The anatomy of a DQG certificate for quartet LiSi, (3e, 6o)

The bond length is set to 2.36 Å. H is the Coulomb Hamiltonian of 3 electrons in the 6 natural orbitals of a ⁴A₂ CASSCF/def2-SVP solution, with 7 inner orbitals (5 a₁, 1 b₁, 1 b₂) kept full. This finite model is defined by its integrals in double precision, and its lower bounds say nothing about the continuum.

Orbitals (C2v labels; main atomic weights; outer means beyond the valence shells):
1 (b₁), 2 (b₂): Si 3pπ
3 (a₁): σ on Si; Si 3p 85%
4 (a₁): outer σ
5 (b₁), 6 (b₂): partly outer π

The determinant Φ with occupations |111000⟩ and unpaired spins up lies at −296.2240 hartree. E is H's lowest quartet eigenvalue, in millihartree (mEh) from there, and −E will be called the correlation energy. Which spin and symmetry blocks of the D, Q and G conditions carry the lower bound, and which squares hold its slack?

Energy bounds are rounded outwards (lower ones down, upper ones up). The gaps and percentages that follow come from the printed numbers, except the channels' shares in Φ and Ψ, which are rounded to add up to 100%.

⟨H⟩ is linear in the one- and two-electron density matrices (the moments), so its minimum under conditions that every state obeys is a lower bound, here certified in interval arithmetic. The minimizing moments are called the optimum. With annihilators a, occupations n = a†a and their total N, ⟨B†B⟩ ≥ 0 for any linear combination B of monomials aa (D), a†a† (Q) or a†a (G). For aaa (T1) or a†aa (T2), the three-electron terms cancel in ⟨B†B + BB†⟩ ≥ 0. T2′ is ⟨B†B + CC†⟩ ≥ 0, where C is of type a†aa and B adds single annihilators to it. The moments are averaged over the quartet (Φ's and Ψ's below, too), and obey the sum rules ⟨S²⟩ = 15/4 and ⟨X(N − 3)⟩ = 0 for X = 1 or a†a. So the 3 electrons form 0 singlet and 3 triplet pairs, and the 9 holes 21/2 and 51/2. The singlet operators are P(p,q) = (a_p↑a_q↓ + a_q↑a_p↓)/√2, P(p,p) = a_p↑a_p↓ and C(p,q) = (a†_p↑a_q↑ + a†_p↓a_q↓)/√2, and the triplets are represented by R(p,q) = a_p↑a_q↑ and M(p,q) = a†_p↑a_q↓. Each condition thus splits into a singlet and a triplet channel, which are matrices with a row for each operator.

Full CI (8 ⁴A₂ functions) gives a state Ψ with the leading weights |111000⟩ 0.9906, |010110⟩ 0.0036, |100101⟩ 0.0036, |001011⟩ 0.0019 and occupations 0.994, 0.994, 0.993, 0.007, 0.006, 0.006. Ψ proves E ≤ −7.7069 and is numerically exact, so a lower bound's gap to that is its own slack. DQG gives E ≥ −7.7570 in 0.06 s, a gap of 0.0501 mEh, or 0.65% of the correlation energy.

The multipliers found write H − L = Σ w B†B, with L the bound and w ≥ 0 in mEh, up to the sum rules and the spin average. So in Φ the squares add up to −L = 7.757 mEh. These are the largest, with the leading terms of each normalized B (all such details are uncertified).
block | terms of B that annihilate Φ | its other terms | w | ⟨B†B⟩ in Φ | product
G singlet A₁ | 0.85 C(3,4) − 0.35 C(1,5) − 0.35 C(2,6) + … | −0.08 C(3,3) − 0.07 C(5,1) − 0.07 C(6,2) + 0.04 C(4,3) + 0.04 C(1,1) + … | 895 | 0.0055 | 4.92
G singlet A₁ | 0.61 C(1,5) + 0.61 C(2,6) + 0.49 C(3,4) + … | −0.08 C(4,3) − 0.06 C(3,3) + 0.03 C(1,1) + 0.03 C(2,2) | 678 | 0.0028 | 1.90
G singlet A₂ | 0.71 C(1,6) − 0.71 C(2,5) + … | −0.03 C(5,2) + 0.03 C(6,1) | 203 | 0.0010 | 0.203
G singlet A₁ | 0.71 C(1,5) − 0.71 C(2,6) + … | −0.03 C(5,1) + 0.03 C(6,2) + 0.02 C(1,1) − 0.02 C(2,2) | 199 | 0.0010 | 0.199
That is 93% of the sum.

In Ψ they add up to the gap, and the bound would be exact if every B annihilated Ψ. These are the largest there.
block | terms of B that annihilate Φ | its other terms | w | ⟨B†B⟩ in Ψ | product
G singlet A₁ | 0.85 C(3,4) − 0.35 C(1,5) − 0.35 C(2,6) + … | −0.08 C(3,3) − 0.07 C(5,1) − 0.07 C(6,2) + 0.04 C(4,3) + 0.04 C(1,1) + … | 895 | 0.000051 | 0.0456
G singlet A₁ | 0.61 C(1,5) + 0.61 C(2,6) + 0.49 C(3,4) + … | −0.08 C(4,3) − 0.06 C(3,3) + 0.03 C(1,1) + 0.03 C(2,2) | 678 | 0.0000051 | 0.00346
That is about all of the sum.

Each channel's share of those two sums, over all its squares before rounding, and the bound without it:
channel | rows | in Φ | in Ψ | E ≥ without it | factor on the gap
D singlet | 21 | < 1% | < 1% | −27.27 | ×390
D triplet | 15 | 1% | < 1% | −7.7570 | ×1.00
Q singlet | 21 | < 1% | < 1% | −7.7570 | ×1.00
Q triplet | 15 | < 1% | < 1% | −7.7570 | ×1.00
G singlet | 36 | 99% | 100% | −16.91 | ×184
G triplet | 36 | < 1% | < 1% | −7.7570 | ×1.00

Without the D singlet, the optimum violates D, for example on orbitals 1 [Si 3pπ] and 5 [partly outer π]. Take B₁ = a₅↓a₅↑ and B₂ = a₁↓a₁↑.
rounded mean of | Ψ | optimum
B₁†B₁ = n₅↑n₅↓ | 0.000 | −0.002
B₂†B₂ = n₁↑n₁↓ | 0.000 | −0.003
B₁†B₂ = a†₅↑a†₅↓a₁↓a₁↑ | 0.000 | −0.061
The last column's −0.003 for B₂ is already impossible, and the cross term makes it worse. For B = B₁ + B₂, ⟨B†B⟩ = −0.002 − 0.003 − 2×0.061 = −0.127, against 0.000 in Ψ.

Without the G singlet, the optimum violates G, for example on orbitals 1 [Si 3pπ] and 3 [σ on Si]. Take B₁ = a†₃↑a₁↑ and B₂ = a†₃↓a₁↓.
rounded mean of | Ψ | optimum
B₁†B₁ = n₁↑(1−n₃↑) = n₁↑ − n₁↑n₃↑ | 0.167 | 0.156
B₂†B₂ = n₁↓(1−n₃↓) = n₁↓ − n₁↓n₃↓ | 0.167 | 0.156
B₁†B₂ = a†₁↑a₃↑a†₃↓a₁↓ = −a†₁↑a†₃↓a₃↑a₁↓ | −0.165 | −0.167
In the last column the cross term's size exceeds the Cauchy–Schwarz limit √(0.156×0.156) = 0.156. For B = B₁ + B₂, ⟨B†B⟩ = 0.156 + 0.156 − 2×0.167 = −0.022, against 0.004 in Ψ.

Dropping a single symmetry block of G gives these lower bounds, and factors on the gap.
symmetry | rows | singlet | triplet
A₁ | 12 | −15.96 (×165) | −7.7570 (×1.00)
A₂ | 8 | −7.7570 (×1.00) | −7.7570 (×1.00)
B₁ | 8 | −7.7570 (×1.00) | −7.7570 (×1.00)
B₂ | 8 | −7.7570 (×1.00) | −7.7570 (×1.00)

Adding three-index channels to DQG, one at a time:
added | rows | E ≥ | gap closed | seconds
T1 doublet | 70 | −7.7570 | 0% | 0.09
T1 quartet | 20 | −7.7570 | 0% | 0.07
T2′ doublet | 222 | −7.7070 | 99.8% | 0.2
T2′ quartet | 90 | −7.7570 | 0% | 0.09
all four | 402 | −7.7070 | 99.8% | 0.3